Anisotropic Rabi model with a Kerr term: third level of a sector

A doublet (σz = ±1, σ₊ = σ₋† = |↑⟩⟨↓|) couples to an untruncated oscillator a. In units of a's quantum,
H = a†a + σz + 0.02a†²a² + 0.8(aσ₊ + a†σ₋) + 1.5(a†σ₊ + aσ₋).
Enclose the third-lowest eigenvalue E among the states that H connects to |0,↓⟩ (no quanta).

Bounds are rounded outwards (lower ones down, upper ones up). Gaps come from the printed numbers.

aσ₊ annihilates |0,↓⟩, and a†σ₊ and a†σ₋ alternately generate |0,↓⟩, |1,↑⟩, |2,↓⟩, |3,↑⟩, |4,↓⟩, …. In this chain d(n) = ⟨n|H|n⟩ and β(n) = ⟨n−1|H|n⟩², counting sites from 0.
|2j,↓⟩: d(2j) = 2j − 1 + 0.02(2j)(2j−1) = 0.08j² + 1.96j − 1, β(2j) = 0.64(2j).
|2j+1,↑⟩: d(2j+1) = (2j+1) + 1 + 0.02(2j+1)(2j) = 0.08j² + 2.04j + 2, β(2j+1) = 2.25(2j+1).
Thus d = −1, 2, 1.04, 4.12, 3.24, 6.4, 5.6, 8.84, … and β = 0, 2.25, 1.28, 6.75, 2.56, 11.25, 3.84, 15.75, ….

For any weight q > 0, a link can lower the energy by at most qψ(n)² + (β/q)ψ(n−1)², by a completed square. So H ≥ diag R, with R(n) = d(n) − q(n) − β(n+1)/q(n+1) and q(0) = 0. For the tail, q(2j) = 0.4(2j) and q(2j+1) = 0.9(2j+1) give
R(2j) = 0.08j² + 1.96j − 1 − 0.4(2j) − 2.5 = 0.08j² + 1.16j − 3.5,
R(2j+1) = 0.08j² + 2.04j + 2 − 0.9(2j+1) − 1.6 = 0.08j² + 0.24j − 0.5.
Beyond site 10, R(n) ≥ R(11) = 2.7 ≥ x = 0.643, so there the pivots of H − x, eliminated inwards by p(n) = d(n) − x − β(n+1)/p(n+1), are at least q(n). From q(11) = 9.9, rounding down:
p(10): 10.157 − 24.75/9.9 → 7.657
p(9): 10.797 − 6.4/7.657 → 9.961
p(8): 7.477 − 20.25/9.961 → 5.444
p(7): 8.197 − 5.12/5.444 → 7.256
p(6): 4.957 − 15.75/7.256 → 2.786
p(5): 5.757 − 3.84/2.786 → 4.378
p(4): 2.597 − 11.25/4.378 → 0.027
p(3): 3.477 − 2.56/0.027 → −91.338
p(2): 0.397 + 6.75/91.338 → 0.47
p(1): 1.357 − 1.28/0.47 → −1.367
p(0): −1.643 + 2.25/1.367 → 0.002
With two negative pivots, Sylvester's law of inertia allows at most two levels below x, so E ≥ 0.643.

Cutting the chain after site 10 can only raise each level (Ritz). At x = 0.645, rounding up:
p(10): 10.155 → 10.155
p(9): 10.795 − 6.4/10.155 → 10.165
p(8): 7.475 − 20.25/10.165 → 5.483
p(7): 8.195 − 5.12/5.483 → 7.262
p(6): 4.955 − 15.75/7.262 → 2.787
p(5): 5.755 − 3.84/2.787 → 4.378
p(4): 2.595 − 11.25/4.378 → 0.026
p(3): 3.475 − 2.56/0.026 → −94.986
p(2): 0.395 + 6.75/94.986 → 0.467
p(1): 1.355 − 1.28/0.467 → −1.385
p(0): −1.645 + 2.25/1.385 → −0.02
Three are negative, so E < 0.645.

Likewise, with more digits and enough sites to converge, for levels 1 to 4:
level | uncoupled | lower | upper
1 | −1 | −1.7708 | −1.7707
2 | 1.04 | −0.8140 | −0.8139
3 | 2 | 0.6436 | 0.6437
4 | 3.24 | 2.3721 | 2.3722
Levels 1 and 2 stay at least 0.956 apart.

Levels 2 to 4 have the mean spacing D ≈ 1.59. Each row is a separate certificate, whose pivots keep more digits than the worked ones.
last site kept | lower (pivots) | upper (chain cut there) | gap/D | time
2 | −0.86 (tail) | 3.15 | 2.5 | 3 ms
4 | 0.30 (tail) | 2.38 | 1.3 | 3 ms
6 | 0.59 | 0.81 | 0.14 | 4 ms
8 | 0.640 | 0.653 | 0.0082 | 3 ms
11 | 0.643624 | 0.643653 | 1.8e-5 | 4 ms
14 | 0.643641735 | 0.643641749 | 8.8e-9 | 5 ms
(tail): set by the least R further out.

The uncertified eigenvector's largest weights are 41% on |4,↓⟩, 24% on |5,↑⟩ and 14% on |2,↓⟩, with ⟨a†a⟩ ≈ 4.17 and ⟨σz⟩ ≈ −0.397.